Certified correlations of a spin-½ Heisenberg strip with three sites and three triangles per cell

Each cell n ∈ ℤ has spins aₙ, bₙ and cₙ of length ½ (ħ = 1), and

H = Σₙ [aₙ·bₙ + bₙ·cₙ + aₙ·cₙ + aₙ·aₙ₊₁ + cₙ·cₙ₊₁ + cₙ·aₙ₊₁].

Bound the mean of O = bₙ·aₙ₊₁, averaged over n, in every ground state, and then other correlations.

Bounds are rounded outwards (lower ones down, upper ones up). Widths come from the printed bounds.

The spectrum of O runs from −0.75 to 0.25. A matrix-product state of bond dimension χ = 48 has energy at most U = −1.5715 per cell. A ground state of H is a trial state for H + tΣₙO, so if that operator's energy is at least L(t), then t⟨O⟩ ≥ L(t) − U.

For t = 1, that operator is the sum of the translates of

K = a₂·b₂ + b₂·c₂ + a₂·c₂ + a₂·a₃ + c₁·c₂ + c₂·a₃ + b₂·a₃.

The sectors of K begin at −1.75 for total spin ½, −0.75 for 3/2 and 1.75 for 5/2. So ⟨O⟩ ≥ (−1.75 + 1.5715)/1 ≥ −0.179.

Averaged over translations, any state's density matrix on the consecutive sites a₁, b₁, c₁, a₂, b₂, c₂, a₃, b₃, c₃, a₄, b₄ (written a₁…b₄) has equal marginals on its first and last eight spins. Minimizing the energy over all such matrices, at round values of t picked with hindsight from the optimization below, gives:

t | L(t) | ⟨O⟩
−20 | −6.550 | ≤ 0.249
−10 | −4.057 | ≤ 0.249
−5 | −2.817 | ≤ 0.250
0.5 | −1.509 | ≥ 0.125
1 | −1.430 | ≥ 0.141
2 | −2.087 | ≥ −0.258

With t optimized for each side, and shown rounded, the interval closes as follows. Each row rests on separate certificates, which are not printed. At infinite t, H drops out, which leaves a bound on O alone, such as an end of its spectrum. Widths are fractions of the operator's spectral range.

best cluster tried of each length, by L(0) | L(0) | best t (lower, upper) | ⟨O⟩ | width | time
c₁…a₃ | −1.940 | 1.0, −∞ | −0.179 to 0.25 | 43% | 0.04 s
a₁…c₂ | −1.940 | 1.08, −∞ | −0.172 to 0.25 | 42% | 0.05 s
a₁…a₃ | −1.774 | 0.948, −∞ | −0.020 to 0.25 | 27% | 0.07 s
c₁…a₄ | −1.667 | 0.90, −∞ | 0.112 to 0.25 | 14% | 0.1 s
b₁…a₄ | −1.638 | 0.88, −19 | 0.126 to 0.25 | 12% | 0.2 s
a₁…a₄ | −1.630 | 0.94, −15 | 0.138 to 0.25 | 11% | 0.5 s
a₁…b₄ | −1.616 | 0.89, −8.7 | 0.153 to 0.249 | 9.6% | 2 s

Without any U, a₁…b₄ allows −0.75 to 0.25; with U = −0.99999 (χ = 1), −0.426 to 0.25; with U = −1.369 (χ = 2), −0.060 to 0.25; with U = −1.53 (χ = 4), 0.108 to 0.25; with U = −1.5623 (χ = 8), 0.143 to 0.25.

The same method bounds other means. The last two columns, from the density matrix that gives L(0) and from the trial state, are uncertified.

operator | spectral range | proved on a₁…b₄ | width | at L(0) | trial state
aₙ·bₙ | 1 | −0.595 to −0.245 | 35% | −0.433 | −0.421
aₙ·cₙ | 1 | 0.107 to 0.249 | 14% | 0.220 | 0.206
aₙ·aₙ₊₁ | 1 | −0.437 to −0.187 | 25% | −0.330 | −0.304
cₙ·aₙ₊₁ | 1 | −0.453 to −0.150 | 30% | −0.310 | −0.327
bₙ·aₙ₊₁ | 1 | 0.153 to 0.249 | 9.6% | 0.221 | 0.219
bₙ·bₙ₊₁ | 1 | −0.355 to −0.117 | 24% | −0.246 | −0.218
aₙ·bₙ₊₁ | 1 | 0.096 to 0.236 | 14% | 0.192 | 0.163
cₙ·aₙ₊₂ | 1 | 0.092 to 0.238 | 15% | 0.183 | 0.181
aₙ·cₙ₊₁ | 1 | −0.276 to 0.001 | 28% | −0.157 | −0.103

These averages over n have consequences. The term aₙ·cₙ has a positive mean energy, at least 0.107. The sign of ⟨aₙ·cₙ₊₁⟩ stays open.